Two bosons and an impurity in a one-dimensional trap

Two identical bosons A of mass 1 and an atom B of mass 3 move on a continuous line, each in a harmonic trap with ħ = ω = 1. Pairs repel by gδ(x − x′), with g(AA) = 3 and g(AB) = 2. E is the lowest level of even parity of the internal motion, without the centre of mass's ½.

Bounds are rounded outwards (lower ones down, upper ones up). Gaps come from the printed numbers.

In mass-scaled coordinates this is a plane oscillator, where a pair of reduced mass μ makes a δ line of strength γ = g√μ: 3√(1/2) = 2.1213 for AA and 2√(3/4) = 1.7321 for AB. Each ordering fills a wedge of angle φ, with cos²φ = (1/2) × (3/4)/1² = 3/8 (52.24°) for AAB and cos²φ = (3/4) × (3/4)/3² = 1/16 (75.52°) for ABA. Free levels are 1, 3, 3, 5, 5, 5, 7, 7, …, and hard cores on all three pairs give 1 + 180°/75.52° in ABA, so 1 ≤ E ≤ 3.384.

In the free state with (0, 0) quanta along and across AA, √π V = 2.1213 + 2 × 1.7321 ≈ 5.586, so first order estimates 1 + 5.586/√π = 4.152, beyond even the hard-core value.

Weinstein weakens each line by letting it act on only n Hermite modes. With G their free resolvent, each negative eigenvalue of 1/γ + G(ε) is a level lifted above ε. Take ε = 2.2 and the mode exp(−x²/2), which leaves 1.7 for the motion across. On one line G = Γ(−0.6)/2Γ(−0.1) = 0.17298. Between lines √π G = Σⱼ C(2j, j) 4⁻ʲ cos²ʲφ/(2j + 1 − ε):
AA and AB: −1/1.2 + (3/16)/0.8 + (27/512)/2.8 + (135/8192)/4.8 + 0.00541/6.8 + …, so the whole series gives G = −0.32475
AB and the other AB: −1/1.2 + (1/32)/0.8 + (3/2048)/2.8 + 7.63×10⁻⁵/4.8 + 4.17×10⁻⁶/6.8 + …, so G = −0.44781.
On AA and the normalized sum of the AB modes (whose coupling to AA gains √2), 1/γ + G = [[0.47140 + 0.17298, −0.45927], [−0.45927, 0.57735 + 0.17298 − 0.44781]], with eigenvalues −0.017 and 0.963. Of one free level under 2.2, none can stay, so E ≥ 2.2. At 2.25, [[0.689, −0.420], [−0.420, 0.367]] lifts zero of one, too few.

Rayleigh–Ritz with polynomials in each wedge's polar coordinates gives upper bounds. Gaps are relative to the shift from 1, about 1.54.
n | trial functions | lower | upper | gap | time
1 | 6 | 2.20 | 2.61 | 27% | 60 ms
2 | 15 | 2.511 | 2.545 | 2.2% | 80 ms
4 | 45 | 2.5385 | 2.5443 | 0.38% | 90 ms
8 | 91 | 2.5427 | 2.5442 | 0.097% | 0.13 s
16 | 191 | 2.54378 | 2.54420 | 0.027% | 0.22 s
32 | 305 | 2.54406 | 2.54420 | 0.0091% | 0.52 s
So 2.54406 ≤ E ≤ 2.54420. Eight modes give 2.062 without AA (whose trial ⟨V⟩ is 0.158) and 1.599 without AB (whose trial ⟨V⟩ is 0.523).

The same methods enclose the other low levels of this symmetry.
level | free | bounds (lower at n = 8) | all cores hard
second | 3 | [3.554493, 3.554586] | 1 + 180°/52.24° ≈ 4.446 in AAB
third | 3 | [4.3952, 4.3994] | 3 + 180°/75.52° ≈ 5.383 in ABA
fourth | 5 | [5.49561, 5.49585] | 3 + 180°/52.24° ≈ 6.446 in AAB
fifth | 5 | [6.178992, 6.179040] | 5 + 180°/75.52° ≈ 7.383 in ABA
sixth | 5 | [6.2835, 6.2916] | 1 + 360°/52.24° ≈ 7.891 in AAB

Scaling all couplings:
g(AA), g(AB) | lower at n = 16 | upper
0.3, 0.2 | 1.288358 | 1.288370
1.5, 1 | 2.05524 | 2.05552
6, 4 | 2.94295 | 2.94325
30, 20 | 3.300337 | 3.300400